Zero-point isotope shift between ³⁹K¹⁹⁷Au and ⁴¹K¹⁹⁷Au

The ¹Σ⁺ state of ³⁹K¹⁹⁷Au, not rotating, is modelled in cm⁻¹ on the whole line by

H = −0.518235 d²/dx² + V, V = 13130y² + 300y³ + 600y⁴ − 300y⁵, y = 1 − e⁻ˣ < 1.

Here x = 1(r − 2.936) for a bond length r in Å, and the reduced mass 32.5289 u gives the kinetic coefficient K = 0.518235. V was fitted to CCSD(T)/def2-TZVPP energies from 2.65 to 3.38 Å (rms error 0.6 cm⁻¹ about its unrounded minimum) and made to keep a single well outside that range; the rounded numbers define H.

For ⁴¹K¹⁹⁷Au (reduced mass 33.9098 u) V is the same and K = 0.497131. With E(K) the lowest eigenvalue, bound Δ = E(0.518235) − E(0.497131), and the rms spread of r in ³⁹K¹⁹⁷Au. All claims are about this model, not about experiment.

Bounds, including derived ones and any figure marked "at least", are rounded outwards (lower ones down, upper ones up). Percentages of Δ come from the printed bounds, and ⟨V⟩ is the printed upper bound less the kinetic energy.

Sturm's theorem gives V ≥ 13096y², a Morse curve, so at each K used below

E(K) ≥ √(13096K) − K/4.

This is 82.252 for ³⁹K¹⁹⁷Au and 80.562 for ⁴¹K¹⁹⁷Au. The state exp(−px − be⁻ˣ) has kinetic energy Kp/2. For ³⁹K¹⁹⁷Au, p = 158.72 and b = 159.2 give 41.127130 and ⟨V⟩ ≈ 41.252840, so E ≤ 82.379970, with energy variance 0.01629. For ⁴¹K¹⁹⁷Au, p = 162.12 and b = 162.6 give 40.297439 and ⟨V⟩ ≈ 40.389919, so E ≤ 80.687358, with energy variance 0.01550. From V ≥ 13100y² − 1, the next levels are at least 245 and 239.9. Temple's inequality subtracts 0.01629/162.62 and 0.01550/159.21, leaving the lower bounds 82.379869 and 80.687260.

Subtracting gives 1.56 ≤ Δ ≤ 1.82 with the Morse bound. But H is linear in K, so E(K) is concave, and the slope Δ/0.021104 lies between those of chords reaching a distance h further out on either side, to fictitious masses. Errors in E are then multiplied by 0.021104/h, while curvature costs more as h grows. With h = 0.07, the Morse formula gives E(0.588235) ≥ 87.622 and E(0.427131) ≥ 74.684, so

(87.622 − 82.37997)/0.07 ≤ Δ/0.021104 ≤ (80.687358 − 74.684)/0.07, or 1.58 ≤ Δ ≤ 1.81.

The table repeats this with three grades of bound on E, each also calculated at the fictitious masses. The last multiplies the trial state by a sextic in y (6 ms per mass), which gives [82.3799309, 82.3799310] and [80.6873212, 80.6873213] for the two real ones.

Δ from | Morse | Temple | Temple, 7 functions
subtraction | [1.56, 1.82] | [1.69251, 1.69271] | [1.6926096, 1.6926098]
h = 0.2 | [1.52, 1.94] | [1.53, 1.93] | [1.53, 1.93]
h = 0.07 | [1.58, 1.81] | [1.62, 1.78] | [1.62, 1.78]
h = 0.02 | [1.52, 1.86] | [1.659, 1.729] | [1.659, 1.729]
h = 0.005 | [1.1, 2.3] | [1.670, 1.716] | [1.671, 1.715]
h = 0.001 | [−1.1, 4.4] | [1.672, 1.714] | [1.674, 1.712]

With the Morse bound, chords at h = 0.07 narrow the width from 15% of Δ to 14%. With Temple's, subtraction (0.012% of Δ) beats the best chords (2.5%, at h = 0.001). With 7 functions, subtraction (1.2×10⁻⁵% of Δ) beats the best chords (2.2%, at h = 0.001). The table's best ends give 1.6926096 ≤ Δ ≤ 1.6926098 cm⁻¹. The harmonic rule √13130·(√0.518235 − √0.497131) = 1.697049 is too high by at least 0.0044; less the Morse term 0.021104/4 it is 1.691773, too low by at least 0.00083.

The slope dE/dK is ⟨−d²/dx²⟩. Chords to K = 0.518235 ± 0.0005, with 11 functions, put it between 79.356 and 79.396, so Heisenberg's inequality gives Var x ≥ 1/(4·79.396). In the other direction, the sum rule Σₙ(Eₙ − E₀)|x₀ₙ|² = 0.518235 gives Var x ≤ 0.518235/(E₁ − E₀). From V ≥ 13100y² − 1, E₂ ≥ 407, and Lehmann's method with 10 functions proves E₁ − E₀ ≥ 164.046. Dividing by the scale 1 Å⁻¹, the rms spread of r in ³⁹K¹⁹⁷Au lies in [5.6113, 5.6206] pm. A grid solution has 5.6163 pm, with 0.30% of the sum rule beyond n = 1 (both uncertified). The harmonic value 5.60468 pm is too low by at least 0.0066 pm.

Gaps and ratios use the printed bounds unless stated. Intermediate decimals and uncertified values are each rounded from full precision.